Cluster expansion of a lattice gas on the body-centred tetragonal lattice: how to share the energy among clusters

The infinite body-centred tetragonal lattice consists of the integer points (x, y, z) with all three coordinates even or all odd, with metric R² = x² + y² + 3z². Each site has an occupation n = 0 or 1, and H = Σ V nᵢnⱼ + Σ W nᵢnⱼnₖ − Σ μ nᵢ, counting each pair once, with couplings labelled by symmetry class. W₁ acts on every image of the triangle (0,0,0), (2,0,0), (1,1,1) (8 per site). W₂ acts on every image of the right triangle (0,0,0), (2,0,0), (0,2,0) (4 per site).

class | R² | example | pairs per site
1 | 4 | (0,0,0) to (2,0,0) | 2
2 | 5 | (0,0,0) to (1,1,1) | 4
4 | 12 | (0,0,0) to (0,0,2) | 1

Bound the ground-state energy per site, E₀, for (V₁, V₂, V₄, W₁, W₂, μ) = (5, 4, −1, −1, −1, 16), (3, 2, −1, 1, 1, 4) and (8, 5, 1, 2, 1, 57).

With spatial averages θ = ⟨n⟩, P = ⟨nᵢnⱼ⟩ and T = ⟨nᵢnⱼnₖ⟩, the energy per site is E = 2V₁P₁ + 4V₂P₂ + V₄P₄ + 8W₁T₁ + 4W₂T₂ − μθ. If a cluster's energy ε averages to E over its symmetry images, then E₀ ≥ min ε. Equal shares divide each coefficient by the number of such terms in the cluster. Optimized shares, from a linear program, move weight between terms that are congruent under the lattice's symmetries. Consistent marginals also allow differences of congruent products that are not in H, which average to zero too. Every bound is checked exactly on all states. The clusters need not be nested, and a site's letter also stands for its value.

sites | cluster | terms in θ, P₁, P₂, P₄, T₁, T₂ | states up to symmetry
6 | a (1,1,−1), b (0,0,0), c (2,0,0), d (0,2,0), e (2,2,0), f (1,1,1) | 6, 4, 8, 1, 8, 4 | 18
8 | a (−1,1,−1), b (1,1,−1), c (0,0,0), d (2,0,0), e (0,2,0), f (2,2,0), g (−1,1,1), k (1,1,1) | 8, 6, 12, 2, 14, 4 | 100
11 | a (1,1,−1), b (0,0,0), c (2,0,0), d (0,2,0), e (2,2,0), f (1,1,1), g (0,0,2), k (2,0,2), l (0,2,2), m (2,2,2), o (1,1,3) | 11, 8, 16, 6, 16, 8 | 246
13 | a (0,0,0), b (2,0,0), c (0,2,0), d (2,2,0), e (1,−1,1), f (−1,1,1), g (1,1,1), k (3,1,1), l (1,3,1), m (0,0,2), o (2,0,2), p (0,2,2), r (2,2,2) | 13, 12, 24, 4, 32, 12 | 708

The 6-site cluster can be checked by hand. The table below lists its states up to symmetry, with their sums of the terms in θ, P₁, P₂, P₄, T₁, T₂, and their energies.
For (5, 4, −1, −1, −1, 16), equal shares for (θ, P₁, P₂, P₄, T₁, T₂) are (−8/3, 5/2, 2, −1, −1, −1), which gives ε₁ ≥ −19/3. Adding (1/3)(a + f) − (1/6)(b + c + d + e), which averages to 0, gives ε₁′ ≥ −17/3.
For (3, 2, −1, 1, 1, 4), equal shares are (−2/3, 3/2, 1, −1, 1, 1), which gives ε₂ ≥ −7/3. Adding (1/3)(a + f) − (1/6)(b + c + d + e), which averages to 0, gives ε₂′ ≥ −5/3.
For (8, 5, 1, 2, 1, 57), equal shares are (−19/2, 4, 5/2, 1, 2, 1), which gives ε₃ ≥ −27. Adding 3(a + f) − (3/2)(b + c + d + e), which averages to 0, gives ε₃′ ≥ −24.

abcdef | sums of its terms | 6ε₁ | 6ε₁′ | 6ε₂ | 6ε₂′ | 2ε₃ | 2ε₃′
000000 | 0, 0, 0, 0, 0, 0 | 0 | 0 | 0 | 0 | 0 | 0
000001 | 1, 0, 0, 0, 0, 0 | −16 | −14 | −4 | −2 | −19 | −13
000010 | 1, 0, 0, 0, 0, 0 | −16 | −17 | −4 | −5 | −19 | −22
000011 | 2, 0, 1, 0, 0, 0 | −20 | −19 | −2 | −1 | −33 | −30
000110 | 2, 1, 0, 0, 0, 0 | −17 | −19 | 1 | −1 | −30 | −36
000111 | 3, 1, 2, 0, 1, 0 | −15 | −15 | 15 | 15 | −35 | −35
001100 | 2, 0, 0, 0, 0, 0 | −32 | −34 | −8 | −10 | −38 | −44
001101 | 3, 0, 2, 0, 0, 0 | −24 | −24 | 0 | 0 | −47 | −47
001110 | 3, 2, 0, 0, 0, 1 | −24 | −27 | 12 | 9 | −39 | −48
001111 | 4, 2, 3, 0, 2, 1 | −16 | −17 | 38 | 37 | −35 | −38
011110 | 4, 4, 0, 0, 0, 4 | −28 | −32 | 44 | 40 | −36 | −48
011111 | 5, 4, 4, 0, 4, 4 | −20 | −22 | 88 | 86 | −19 | −25
100001 | 2, 0, 0, 1, 0, 0 | −38 | −34 | −14 | −10 | −36 | −24
100011 | 3, 0, 2, 1, 0, 0 | −30 | −27 | −6 | −3 | −45 | −36
100111 | 4, 1, 4, 1, 2, 0 | −19 | −17 | 23 | 25 | −38 | −32
101101 | 4, 0, 4, 1, 0, 0 | −22 | −20 | 2 | 4 | −54 | −48
101111 | 5, 2, 6, 1, 4, 1 | −14 | −13 | 58 | 59 | −29 | −26
111111 | 6, 4, 8, 1, 8, 4 | −18 | −18 | 126 | 126 | 0 | 0

For (5, 4, −1, −1, −1, 16), take particles only where x ≡ 0 mod 2 (2-site cell, space group P4/mmm). Its moments (θ, P₁, P₂, P₄, T₁, T₂) are (1/2, 1/2, 0, 1/2, 0, 1/2), so E₀ ≤ −11/2. The table gives a lowest state of each cluster under equal shares, and its lower bounds. Gaps, in brackets, are relative to the ordering energy (a uniformly random configuration’s energy minus this one’s), −13/4 + 11/2 = 9/4. Consistent marginals gain nothing over optimized shares on these clusters.

sites | lowest state | equal | optimized
6 | 100001 | −19/3 (37%) | −17/3 (7.4%)
8 | 10010110 | −41/6 (59%) | −11/2
11 | 01111011110 | −208/33 (36%) | −17/3 (7.4%)
13 | 1111000001111 | −89/13 (60%) | −11/2

So E₀ = −11/2. On 6 sites equal shares pick 100001, which, averaged over the cluster's symmetries, gives ⟨b⟩ = 0 but ⟨a⟩ = 1, although these are congruent.

For (3, 2, −1, 1, 1, 4), take particles only at (0,0,0), with periods (2,2,0), (2,−2,0), (0,0,2) (4-site cell, space group P4/mmm). Its moments are (1/4, 0, 0, 1/4, 0, 0), so E₀ ≤ −5/4. Gaps, in brackets, are relative to the ordering energy, 11/4 + 5/4 = 4. Consistent marginals gain nothing over optimized shares on these clusters.

sites | lowest state | equal | optimized
6 | 100001 | −7/3 (27%) | −5/3 (10%)
8 | 10000110 | −2 (19%) | −5/4
11 | 00110001100 | −59/33 (13%) | −5/3 (10%)
13 | 0110000000110 | −45/26 (12%) | −5/4

So E₀ = −5/4.

For (8, 5, 1, 2, 1, 57), take particles only where x + y + z ≡ 0, 1 mod 4 (4-site cell, space group I4₁/amd). Its moments are (1/2, 0, 1/4, 0, 0, 0), so E₀ ≤ −47/2. Gaps, in brackets, are relative to the ordering energy, −67/4 + 47/2 = 27/4. Consistent marginals gain nothing over optimized shares on these clusters.

sites | lowest state | equal | optimized
6 | 101101 | −27 (52%) | −24 (7.4%)
8 | 11000111 | −623/24 (36%) | −47/2
11 | 10110010011 | −287/11 (38%) | −24 (7.4%)
13 | 0110110111001 | −1108/39 (73%) | −47/2

So E₀ = −47/2.

The linear programs for the two largest clusters took 0.1 s on 11 sites and 0.3 s on 13 sites.